Fermions at fillings 1/7, 1/3 and 1/2 of the lowest Landau level, with dipolar repulsion

Spin-polarized fermions on the infinite plane are confined to the lowest Landau level, with ν particles per flux quantum. Lengths are in magnetic lengths. Parallel dipoles stand side by side in a frozen Gaussian transverse state with oscillator length 0.2. The net contact term is tuned to zero, and the rest falls as 1/r³. The pair potential is v(r) = (4/√π) ∫₀^∞ s² exp(−s²r²) ds/(1 + 0.08s²)^(3/2). We bound ε, the least interaction energy per particle less the uniform mean field, in this projected model.

Bounds are rounded outwards: lower ones and their terms down, and upper ones (the trial states' energies) up. Gaps and percentages come from the printed numbers.

The guiding centres Rⱼ have a structure factor s = ⟨|Σⱼ exp(ik·Rⱼ)|²⟩/N ≥ 0, averaged over angles and without the mean density's peak. Write x = k² and [f] = ∫s f exp(−x/2) dx. A particle has on average aₘ = 2ν − 2(−1)ᵐ + [Lₘ] ≥ 0 partners of relative angular momentum m, with Laguerre's Lₘ(x). The statistics make aₘ = 0 for even m. With U = v̂/(4π), ε = ε₀ + [U]/2, where ε₀ = −½∫U exp(−x/2) dx = −1.496999, rounded down. Since s ≥ 0, any W ≤ U has [W] ≤ [U]. A certificate is a W whose moment the constraints bound from below. Interval arithmetic proves each inequality for all x > 0.

Those are the pair constraints. For three-fermion operators O, ⟨O†O + OO†⟩ ≥ 0 gives matrix conditions on the same unknowns. T2 is for a pair with odd m and a hole with angular momentum j about it, up to some m + j. Its diagonal is aₘ/4 + [ψ] ≥ 1, where ψ = 2(i!/(i + l)!) xˡ Lᵢ⁽ˡ⁾(x)² exp(−x/2), i = min(m, j) and l = |m − j|. T1 is for three particles, up to some total angular momentum, and starts with 3a₁ + a₃ ≥ 16 − 16/(3ν).

ν = 1/7. Use T2 for m = 3 and j = 4, with ψ = (1/2)x(4 − 6x + 2x² − (1/6)x³)² exp(−x/2).
W = 1.578L₀ + 0.131L₁ + 0.027L₂ + 0.0075L₃ + 0.002ψ = 1.7435 − 0.2075x + 0.0495x²/2 − 0.0075x³/6 + 0.002ψ ≤ U

x | 0.5 | 1 | 1.5 | 2 | 4 | 7 | 10.4 | 15
U | 1.678 | 1.565 | 1.486 | 1.423 | 1.248 | 1.087 | 0.964 | 0.848
W | 1.647 | 1.560 | 1.485 | 1.419 | 1.230 | 1.077 | 0.907 | 0.308

So [W] = 2.935 − 3.487ν + 0.131a₁ + 0.007a₃ + 0.002(a₃/4 + [ψ] − 1), and ε ≥ −1.496999 + 1.218428 = −0.278571.

ν = 1/3. Use T2 for m = 1 and j = 2, with ψ = x(2 − x)² exp(−x/2). The optimum with pair constraints alone violates it, with a₁/4 + [ψ] = 0.851.
W = 1.552L₀ + 0.11375L₁ + 0.016L₂ + 0.002L₃ + 0.007ψ = 1.68375 − 0.15175x + 0.022x²/2 − 0.002x³/6 + 0.007ψ ≤ U

x | 0.5 | 1 | 2.3 | 4 | 5.5 | 7 | 12.2
U | 1.678 | 1.565 | 1.390 | 1.248 | 1.158 | 1.087 | 0.914
W | 1.617 | 1.547 | 1.389 | 1.247 | 1.157 | 1.083 | 0.884

So [W] = 2.9115 − 3.3675ν + 0.112a₁ + 0.002a₃ + 0.007(a₁/4 + [ψ] − 1), and ε ≥ −1.49700 + 0.89450 = −0.60250.

ν = 1/2. Use T2 for m = 1 and j = 4, with ψ = (1/12)x³(4 − x)² exp(−x/2). The optimum with pair constraints alone violates it, with a₁/4 + [ψ] = 0.554.
W = 1.512L₀ + 0.12025L₁ + 0.006L₂ + 0.037L₃ + 0.037ψ = 1.67525 − 0.24325x + 0.117x²/2 − 0.037x³/6 + 0.037ψ ≤ U

x | 0.5 | 1 | 2 | 2.9 | 4 | 5.4 | 7 | 10
U | 1.678 | 1.565 | 1.423 | 1.333 | 1.248 | 1.164 | 1.087 | 0.977
W | 1.571 | 1.501 | 1.410 | 1.333 | 1.244 | 1.160 | 1.011 | −0.326

So [W] ≥ 1.28058 + 0.037(a₁/4 + [ψ] − 1) + 0.037(3a₁ + a₃ − 16/3), and ε ≥ −1.49700 + 0.64029 = −0.85671.

Upper bounds come from Hartree–Fock states. Uniform occupation gives νε₀, and each density wave adds its direct energy less its exchange. One crystal that converged poorly is left out.

State | ν = 1/7 | ν = 1/3 | ν = 1/2
uniform occupation | −0.21385 | −0.4989 | −0.7484
stripes | −0.25727 (period 4.7) | −0.5607 (period 3.9) | −0.8007 (period 3.8)
triangular Wigner crystal | −0.26753 | −0.5778 | −0.8073
triangular crystal of 2-particle bubbles | – | −0.5341 | −0.7937

Optimized lower bounds follow, first from the pair constraints up to a given m, and last with one group of them left out.

Constraints | ν = 1/7 | ν = 1/3 | ν = 1/2 | Time
s ≥ 0 alone | −1.49700 | −1.4970 | −1.4970 | –
m ≤ 1 | −0.30854 | −0.6142 | −0.8730 | 0.02 s
m ≤ 3 | −0.27650 | −0.6028 | −0.8730 | 0.03 s
m ≤ 5 | −0.27087 | −0.6028 | −0.8730 | 0.04 s
m ≤ 7 | −0.26938 | −0.6028 | −0.8656 | 0.04 s
m ≤ 11 | −0.26891 | −0.6021 | −0.8653 | 0.06 s
m ≤ 15 | −0.26890 | −0.6018 | −0.8653 | 0.07 s
m ≤ 19 | −0.26889 | −0.6018 | −0.8653 | 0.08 s
pairs and T1 to 15 | −0.26889 | −0.6018 | −0.8473 | 0.1 s
pairs and T2 to 4 | −0.26889 | −0.6010 | −0.8635 | 0.07 s
pairs and T2 to 10 | −0.26889 | −0.5980 | −0.8375 | 0.2 s
pairs and T1 to 15 and T2 to 16 | −0.26885 | −0.5977 | −0.8363 | 0.7 s
m ≤ 19 without the statistics' zeros | −0.26890 | −0.6026 | −0.8722 | –
m ≤ 19 without aₘ ≥ 0 | −0.41431 | −0.6550 | −0.8655 | –

With gaps relative to the best trial state's gain over uniform occupation:
At ν = 1/7, −0.26885 ≤ ε ≤ −0.26753 (2.5%); T1 and T2 close 2.9% of the gap that pairs leave.
At ν = 1/3, −0.5977 ≤ ε ≤ −0.5778 (25%); T1 and T2 close 17% of the gap that pairs leave.
At ν = 1/2, −0.8363 ≤ ε ≤ −0.8073 (49%); T1 and T2 close 50% of the gap that pairs leave.

The first amplitudes at the relaxations' optima are uncertified, and 0 means under 0.0005.

m | 1 | 3 | 5 | 7
pseudopotential Vₘ | 0.158 | 0.0269 | 0.0120 | 0.00708
ν = 1/7: aₘ with pair constraints | 0 | 0 | 0 | 0
with T1 and T2 | 0 | 0 | 0 | 0
in the best trial state | 0 | 0.01 | 0.10 | 0.39
ν = 1/3: aₘ with pair constraints | 0 | 0.38 | 4.96 | 0.88
with T1 and T2 | 0 | 1.43 | 2.48 | 1.38
in the best trial state | 0.28 | 1.40 | 2.08 | 1.52
ν = 1/2: aₘ with pair constraints | 0.17 | 4.66 | 1.52 | 0
with T1 and T2 | 0.71 | 3.20 | 2.05 | 1.23
in the best trial state | 1.17 | 2.58 | 1.99 | 1.50